Rotational levels of ²³Na⁹Be⁻ up to J = 40

For the ¹Σ⁺ state of ²³Na⁹Be⁻, let ρ = r/(3.302 Å) > 0 be the scaled bond length and z = 1 − 1/ρ. At rotational quantum number J, in cm⁻¹,

H_J = 0.2388(−d²/dρ² + J(J + 1)/ρ²) + V, V = 18280z² − 29300z³ − 23500z⁴ + 21500z⁵ + 330000z⁶.

The constant B = 0.2388 belongs to the reduced mass 6.4742 u. V was fitted to CCSD(T)/def2-TZVPPD energies from 2.78 to 4.17 Å (rms error 0.4 cm⁻¹ about its unrounded minimum) and made to keep a single well outside that range; the rounded numbers define H_J.

Bound the lowest eigenvalue E(J) for J ≤ 40, and the rotational constant B₀ = 0.2388⟨1/ρ²⟩ of the J = 0 state. All claims are about this model, not about experiment.

Bounds, including the coefficients of linear ones, the range of B₀'s percentage change and any figure marked "at least", are rounded outwards (lower ones down, upper ones up). Gaps and percentages come from the printed numbers.

By Sturm's theorem V ≥ 10710(z − 0.0013)² − 0.05 for all z < 1. The right side is Kratzer's potential, 10710/ρ² − 21392.15/ρ + 10682.12. Its 1/ρ² term joins the centrifugal one, leaving a Coulomb problem at any J. With g = 10710/0.2388 = 44849.2462 and n = ½ + √(g + (J + ½)²),

E(J) ≥ 10710·0.9987²·(1 − g/n²) − 0.05.

At J = 0, n = 212.276996 and E ≥ 50.2; at J = 40, n = 216.114230 and E ≥ 424.4. The curve 10600z², also under V and with its own g = 44388.6097, gives a lower bound β on the next level when n is raised by 1.

Trial functions ρ^p exp(−bρ) have rational moments. For J = 0 take p = 273.2 and b = 271, so that (546.4 − k)⟨zᵏ⁺¹⟩ = (4.4 − 2k)⟨zᵏ⟩ + k⟨zᵏ⁻¹⟩ and ⟨z⟩ = 0.00805, ⟨z²⟩ = 0.0018690, ⟨z³⟩ = 3.10×10⁻⁵, ⟨z⁴⟩ = 1.02×10⁻⁵, ⟨z⁵⟩ = 1.60×10⁻⁷ and ⟨z⁶⟩ = 9.28×10⁻⁸. The kinetic energy is 0.2388·271²/545.4 = 32.156 and ⟨V⟩ = 34.164 − 0.907 − 0.240 + 0.003 + 0.031. The sum ε, rounded up below, is an upper bound, and with the variance σ² Temple's lower bound is ε − σ²/(β − ε).

J | Kratzer's bound | p | b | ε | σ² | β | Temple's bound
0 | 50.2 | 273.2 | 271 | 65.21 | 30.9 | 149.3 | 64.83
10 | 76.2 | 272.6 | 270 | 91.07 | 30.9 | 175 | 90.69
20 | 148.6 | 270.7 | 267 | 163.51 | 31.2 | 246.6 | 163.13
30 | 265.7 | 265.55 | 260 | 281.34 | 32.9 | 362.3 | 280.92
40 | 424.4 | 260.1 | 252 | 442.52 | 33.7 | 519.1 | 442.07

At J = 40 the gap between the bounds, relative to the rotational energy 377.3, is 4.8% with Kratzer's curve (200 ms) and 0.12% with Temple's (70 ms, given β). Mixing in the powers ρ^(p−2) to ρ^(p+2) gives [442.4226, 442.4244], or 0.00048% (4 ms, given β, p and b), and with ρ^(p−4) to ρ^(p+4) the gap is 8.0×10⁻⁷% (7 ms). Those nine functions give 65.127872 ≤ E(0) ≤ 65.127875, 90.981680 ≤ E(10) ≤ 90.981684, 163.424279 ≤ E(20) ≤ 163.424283, 281.248603 ≤ E(30) ≤ 281.248606 and 442.424189 ≤ E(40) ≤ 442.424192.

H_J is linear in λ = J(J + 1), so E is a minimum of linear functions and concave in λ. It lies above the chord from λ = 0 to 1640, and below the line given by the J = 0 trial function, whose ⟨1/ρ²⟩ is 542²/(546.4·545.4). For all 41 values of J at once,

65.127 + 0.230058λ ≤ E(J) ≤ 65.21 + 0.235401λ.

At J = 20 (λ = 420) this reads 161.75136 ≤ E ≤ 164.07842. The chord loses 1.7 there, against 15 for Kratzer's curve.

B₀ is the slope at λ = 0, so it lies between the slopes of the chords on either side. The operator is just as well defined for the unphysical λ = ±¼. Thirteen functions give E ≥ 65.06902792 at λ = −¼, E ≤ 65.12787476 at 0 and E ≥ 65.18672117 at ¼, so 0.2353856 ≤ B₀ ≤ 0.2353874. Zero-point motion thus changes the rotational constant of ²³Na⁹Be⁻ by −1.430% to −1.429%. Dunham's first-order estimate, with ω = 2√(0.2388·18280) and a₁ = −29300/18280 − 2, is B + 3B²(1 + a₁)/ω = 0.2354302, too high by at least 4.2×10⁻⁵.

Concavity also makes the rigid rotor E(0) + B₀λ an upper bound. Its certified excess, beside the usual centrifugal estimate (0.2388²/18280)λ², is:

J | excess | estimate
10 | [0.03860, 0.03881] | 0.037747
20 | [0.56554, 0.56631] | 0.5503
30 | [2.7878, 2.7896] | 2.6981
40 | [8.7360, 8.7391] | 8.390

At J = 40 the estimate is too low by at least 0.34.

Gaps and ratios use the printed bounds unless stated. Intermediate decimals and uncertified values are each rounded from full precision.